Cutting a 12-site piece of the square lattice into fragments: lower bounds in the Hubbard model

The sites, with one orbital each, lie on a square grid:

     1
 2   3   4   5   6
         7   8   9
        10  11  12

The 15 nearest-neighbour bonds are 2–3–4–5–6, 7–8–9, 10–11–12, 1–3, 4–7, 5–8, 6–9, 7–10, 8–11 and 9–12. The Hamiltonian is H = −t Σ hᵢⱼ + Σ εᵢnᵢ + U Σ nᵢ↑nᵢ↓, where hᵢⱼ = Σσ (c†ᵢσ cⱼσ + h.c.) hops along a bond. Here t = 1 and U = 8, so energies are in units of t. The site energy εᵢ is −2 on site 4, and 0 elsewhere.

We bound E₀, the lowest energy of this finite lattice model with 12 electrons, using interacting pieces of at most six sites.

Bounds are rounded outwards (lower ones down, upper ones up). Gaps and percentages come from the printed numbers.

From above, the best determinant found, with Sᶻ = 1, gives −5.631 and a Lanczos vector of spin 1 over 853,776 determinants gives E₀ ≤ −6.432, with a hopping energy of −8.15. For a lower bound, put xᵢ = nᵢ − 1 and qᵢ = xᵢ²/2. Since Σxᵢ = 0, the on-site terms equal 8Σqᵢ − 2x₄ − 2, and any multiple μΣxᵢ can be subtracted. If H is cut into pieces, E₀ is at least the sum of their lowest eigenvalues, each taken over all electron numbers N and spins S (Anderson's bound).

Start with the bonds. Each term is shared equally among those of the 15 pieces that contain it. Here μ = 0, which leaves a constant of −2. Like pieces share a row.

piece | how many | N, S | energy ≥
−h₁₃ + 8q₁ + (8/3)q₃ | 2 | 2, 0 | −0.667
−h₃₄ + (8/3)(q₃ + q₄) − (2/3)x₄ | 3 | 2, 0 | −1.098
−h₅₆ + (8/3)q₅ + 4q₆ | 6 | 2, 0 | −0.937
−h₅₈ + (8/3)q₅ + 2q₈ | 4 | 2, 0 | −1.149

So E₀ ≥ −2 − 2×0.667 − 3×1.098 − 6×0.937 − 4×1.149 = −16.846. The pieces' ground states disagree: ⟨q₃⟩ is 0.050 in {1, 3} but 0.118 in {3, 4} (the symmetry-averaged trial state has 0.051). Moving a little of a term to the piece where it contributes the higher energy raises the sum.

The next table tunes the shares, then adds a free-electron piece that spans the whole graph (its minimum is −Σ|one-electron levels|), and then lets overlapping pieces trade terms Sᵢ·Sⱼ, xᵢxⱼ and longer hops that cancel in the sum. Each entry has its own tuned μ. A piece that lies inside a larger one is dropped. A linking piece is a bond that those rings miss, with its neighbours if that makes at most six.

pieces | how many | sites in each | equal | tuned | free piece | trades | gap/hopping energy | seconds
bonds | 15 | 2 | −16.85 | −16.47 | −13.16 | −13.16 | 83% | 0.8
stars (a site and its neighbours) | 10 | 3–5 | −9.71 | −7.89 | −7.89 | −7.76 | 16% | 4.5
connected triples | 27 | 3 | −11.33 | −10.00 | −9.94 | −9.88 | 42% | 4.7
squares with linking pieces | 5 | 4–6 | −8.19 | −8.02 | −8.02 | −7.96 | 19% | 5.2
connected sets of four | 46 | 4 | −10.84 | −7.87 | −7.87 | −7.55 | 14% | 20
fused squares (joined in pairs where they share a bond) with linking pieces | 5 | 6 | −7.57 | −6.99 | −6.99 | −6.94 | 6.2% | 12

For the fused squares with linking pieces, the three steps remove 51%, 0% and 4% of the equal shares' gap. The stars end above the squares with linking pieces, although the latter have up to six sites.

Here is a whole certificate on the fused squares with linking pieces, with the shares from the column “tuned” rounded. Here μ = −0.16, which leaves a constant of −2. Copies are images under the symmetries of H. A piece's slack is its mean in the symmetry-averaged trial state less its bound.

piece | copies | N, S | energy ≥ | slack
−(h₁₃ + h₂₃ + h₃₄) − 0.29(h₄₅ + h₄₇) + 8(q₁ + q₂ + q₃) + 5.52q₄ + 0.16(x₁ + x₂ + x₃) − 0.98x₄ | 1 | tie, 5 to 7 electrons | −1.202 | 0.088
−0.58h₄₅ − 0.13h₄₇ − 0.73h₅₆ − 0.67h₅₈ − 0.28h₆₉ − 0.17h₇₈ − 0.18h₈₉ + 1.24q₄ + 7.7q₅ + 4.13q₆ + 0.2q₇ + 2.2q₈ + 0.21q₉ − 0.43x₄ + 0.18x₅ − 0.03x₆ − 0.14x₇ − 0.09x₈ − 0.17x₉ | 2 | 7, 1/2 | −0.921 | 0.142
−0.27(h₅₆ + h₁₁,₁₂) − 0.16h₅₈ − 0.72h₆₉ − 0.67h₈₉ − 0.15h₈,₁₁ − 0.73h₉,₁₂ + 0.1q₅ + 3.87q₆ + 1.8q₈ + 7.73q₉ + 0.06q₁₁ + 4q₁₂ + 0.12x₅ + 0.19x₆ + 0.17x₈ + 0.23x₉ + 0.1x₁₁ + 0.08x₁₂ | 2 | 6, 0 | −0.977 | 0.097

So E₀ ≥ −2 − 1.202 − 2×0.921 − 2×0.977 = −6.998. The slacks of all copies add up to 0.566, which is this certificate's gap, and 50% of that lies in the piece on {4, 5, 6, 7, 8, 9} and its image. The best entry in the table of all the cuts gives −6.94 ≤ E₀ ≤ −6.432.